Gap of a frustration-free condensate with 3 modes

N bosons with annihilators a, b, c have the Hamiltonian H/N, where H = 2B₁†B₁ + 2B₂†B₂ + B₃†B₃ and
B₁ = a² − 4c²
B₂ = ab − 4c²
B₃ = bc − 2c²
Bound the least nonzero level Δ as N → ∞.

All bounds are rounded outwards (lower ones down, upper ones up). The percentage width comes from the printed bounds.

H is a sum of positive terms hᵢⱼ, one for each pair of particles. On monomials in the creation operators it acts by differentiation, and is an integer matrix. Two particles: H = [[4,0,0,−16], [0,2,0,−16], [0,0,1,−4], [−16,−8,−2,136]] on a²,ab,bc,c²; and H = 0 on any other pair. So a pair term has norm at most 138.891.

Upper bounds. A condensate φ on which every B vanishes has zero energy. Move one boson to an eigenvector of the weighted sum of ∇B∇Bᵀ/|φ|². That state is an eigenstate of H/N up to an error of order 1/√N, so each nonzero eigenvalue x is at least Δ. For example, by amplitudes a:b:c,
0:1:0 has [[2,0,0], [0,0,0], [0,0,1]], x(x − 1)(x − 2) = 0, so Δ ≤ 1.
2:2:1 has [[40,8,−96], [8,9,−34], [−96,−34,260]]/9, x(9x² − 309x + 296) = 0, so Δ ≤ (103 − 5√377)/6 ≤ 0.9863.

Lower bounds. H² sums products of pair terms that coincide (≥ 0), share one particle (T) or are disjoint (R ≥ 0). If T + tR ≥ κH for n particles and some fixed t, averaging over the n-subsets of N particles gives T + tR(n − 3)/(N − 3) ≥ κH(N − 2)/(n − 2). For large N the left side is at most H², so Δ ≥ κ/(n − 2). For n = 3, κ is the least generalized eigenvalue away from the zero mode. On the class of connected states on which H acts:
a³,a²b,a²c,ab²,abc,ac²,b²c,bc²,c³: H = [[12,0,0,0,0,−16,0,0,0], [0,8,0,0,0,−16,0,−16,0], [0,0,4,0,0,0,0,0,−48], [0,0,0,4,0,0,0,−16,0], [0,0,0,0,3,−4,0,0,−48], [−48,−16,0,0,−2,136,0,0,0], [0,0,0,0,0,0,2,−4,0], [0,−16,0,−16,0,0,−4,138,−12], [0,0,−16,0,−8,0,0,−4,408]], T = [[96,0,0,0,0,−128,0,0,0], [0,40,0,0,0,−96,0,−96,192], [0,0,512,0,256,0,0,128,−13056], [0,0,0,8,0,0,0,−64,192], [0,0,512,0,260,−8,0,128,−13104], [−384,−96,0,0,−4,640,0,256,96], [0,0,0,0,0,0,2,−12,48], [0,−96,128,−64,64,256,−12,714,−4908], [0,64,−4352,64,−2184,32,16,−1636,111000]], (κ − 8)(23κ⁷ − 6453κ⁶ + 51845κ⁵ + 279783κ⁴ − 1902192κ³ + 270486κ² + 3610604κ − 2233856) = 0, κ = −6.211
That proves nothing.

Lower bounds on Δ as n grows. Knabe's version uses only the n-particle gap ε and the pair term's norm, and the other columns are κ/(n − 2):
n | largest matrix | gap ε of H ≥ | Knabe (ε − 138.891)/(n − 2) | t = 0 | t = 1 | t = 100 | seconds
3 | 9 | 0.8549 | none | fails (≈ −6.2) | fails (≈ −6.2) | fails (≈ −6.2) | 0.01
4 | 14 | 1.753 | none | fails (≈ −2.9) | fails (≈ −2.5) | 0.226 | 0.01
5 | 20 | 2.527 | none | fails (≈ −2.0) | fails (≈ −1.4) | 0.554 | 0.02
7 | 35 | 3.751 | none | fails (≈ −1.2) | fails (≈ −0.55) | 0.819 | 0.02
10 | 65 | 5.732 | none | fails (≈ −0.74) | none | 0.939 | 0.03
15 | 135 | 9.963 | none | fails (≈ −0.38) | 0.341 | 0.9785 | 0.1
25 | 350 | 19.37 | none | fails (≈ −0.076) | 0.557 | 0.9833 | 0.9

So 0.9833 ≤ Δ ≤ 0.9863, a width of 0.30% of the upper bound. A worst state (uncertified) at n = 25, t = 100 has mean composition 44:45:11%, against 44:44:11% (100% in all before rounding) for the best condensate above.